Barta bounds for the 4fφ level of BeLi⁶⁺ at R = 6

An electron in ℝ³ has H = −½Δ − 4/r_A − 3/r_B in atomic units, with A and B fixed 6 apart. With ξ = (r_A+r_B)/6 and η = (r_B−r_A)/6, 4fφ is ρ³e^(3iφ)f(ξ)g(η), in cylindrical ρ and φ, where f has no node and g has no node. We enclose its energy E without any integral.

Bounds are rounded outwards (lower ones down, upper ones up). Gaps come from the printed bounds.

The atomic ψ = ρ³e^(3iφ)exp(−r_A) has Hψ/ψ = −1/2 − 3/r_B, which has no floor. With both cusps, ρ³e^(3iφ)exp(−r_A − (3/4)r_B) has Hψ/ψ = −25/32 − (3/4)cos θ, where AB subtends θ at the electron, so −49/32 ≤ E ≤ −1/32.

For E = −(1/18)p², 2r_Ar_B(H−E) acts on fg as the sum of
X = −(ξ²−1)∂² − 8ξ∂ + p²(ξ²−1) − 42ξ and Y = −(1−η²)∂² + 8η∂ + p²(1−η²) − 6η.
X's lowest eigenvalue α and Y's lowest β grow with p and cancel at 4fφ, so α + β ≥ 0 at some p proves E ≥ −(1/18)p². By Barta's inequality they lie within the ranges of Xf/f and Yg/g for positive trial functions.

From below, take p = 4.19, t = (ξ−1)/(ξ+1) in [0,1), and f = (ξ+1)^(1.02) e^(−4.19ξ)h(t). Then Xf/f has the term (8.38×5.02 − 42)ξ ≥ 0.0676, and the rest is −12.6276 − 4.1004t − [t(1−t)²h″ + (4 − 16.72t − 4.04t²)h′]/h. Put h = exp(∫v dt) with v = 0.2. That makes the rest
−13.4276 − 0.7964t + 0.888t² − 0.04t³,
whose turning and end values are −13.4276 at t = 0, −13.6099 at 0.46 and −13.3760 at 1. Adding the ξ term's 0.0676, α ≥ −13.543.
Put g = exp(∫v dη) with v = 1 + 2η. Then Yg/g = 17.5561 − 6η − 17.5561η² − (1−η²)(3 + 4η + 4η²) + 8η(1 + 2η)
= 14.5561 − 2η − 2.5561η² + 4η³ + 4η⁴,
whose turning and end values are 14.0000 at η = −1, 13.9777 at −0.95, 14.8525 at −0.28, 13.6617 at 0.48 and 18.0000 at 1. So β ≥ 13.661, α + β ≥ 0.118, and E ≥ −(1/18)(4.19)² ≥ −0.976. Here and below, coefficients are shown rounded, but each step and value uses the exact ones.

From above, take p = 4.12, and f = (ξ+1)^(1.09) e^(−4.12ξ)h(t). Then Xf/f has the term (8.24×5.09 − 42)ξ ≤ −0.0584, and the rest is −13.3416 − 4.4581t − [t(1−t)²h″ + (4 − 16.3t − 4.18t²)h′]/h. Put h = exp(∫v dt) with v = 0.22. That makes the rest
−14.2216 − 0.9205t + 1.0164t² − 0.0484t³,
whose turning and end values are −14.2216 at t = 0, −14.4347 at 0.47 and −14.1741 at 1. Adding the ξ term's −0.0584, α ≤ −14.232.
Put g = exp(∫v dη) with v = 1.45 + 1.06η. Then Yg/g = 16.9744 − 6η − 16.9744η² − (1−η²)(3.1625 + 3.074η + 1.1236η²) + 8η(1.45 + 1.06η)
= 13.8119 + 2.526η − 6.4555η² + 3.074η³ + 1.1236η⁴,
whose turning and end values are 2.8800 at η = −1, 14.0926 at 0.24, 13.7272 at 0.76 and 14.0800 at 1. So β ≤ 14.093, α + β ≤ −0.139, and E ≤ −(1/18)(4.12)² ≤ −0.943.

At p = 4.19, α's floor −13.543 becomes −16.67 without the coefficient 0.2. At p = 4.19, β's floor 13.661 becomes 9.89 without the coefficient 1 and −2.00 without the coefficient 2. Without (ξ+1)^(1.02), Xf/f would fall like −8.48ξ and give no bound.

Tuning p and the polynomials in the two exponents, of the listed degrees in t and η, gives these bounds on E. It starts from a fit to the finite-difference results below. The slack is how far the floors lie under α and β at the true p.
degrees | lower | upper | gap/(−E) | slack under α, β | time
0, 0 | −1.88 | −0.85 | 107% | 3, 20 | 4 ms
0, 1 | −1.54 | −0.90 | 67% | 3, 14 | 40 ms
1, 2 | −0.971 | −0.947 | 2.5% | 0.007, 0.5 | 90 ms
1, 3 | −0.9602 | −0.9543 | 0.62% | 0.007, 0.03 | 70 ms
2, 4 | −0.9599 | −0.9583 | 0.17% | 0.001, 0.03 | 90 ms
3, 6 | −0.959308 | −0.959217 | 0.0095% | 5×10⁻⁶, 0.003 | 0.1 s
4, 8 | −0.9592473 | −0.9592425 | 0.00050% | <10⁻⁶, 7×10⁻⁵ | 0.2 s

Finite differences, uncertified, give E ≈ −0.959246 and α = −β ≈ −13.95. At degree 2, the best Yg/g touches its floor at −0.98 (weight 0.07) and 0.45 (weight 0.93), the weights being the Lagrange multipliers of the search for the highest floor. As a distribution these have ⟨η⟩ = 0.35 and ⟨η²⟩ = 0.26, against the true 0.31 and 0.21.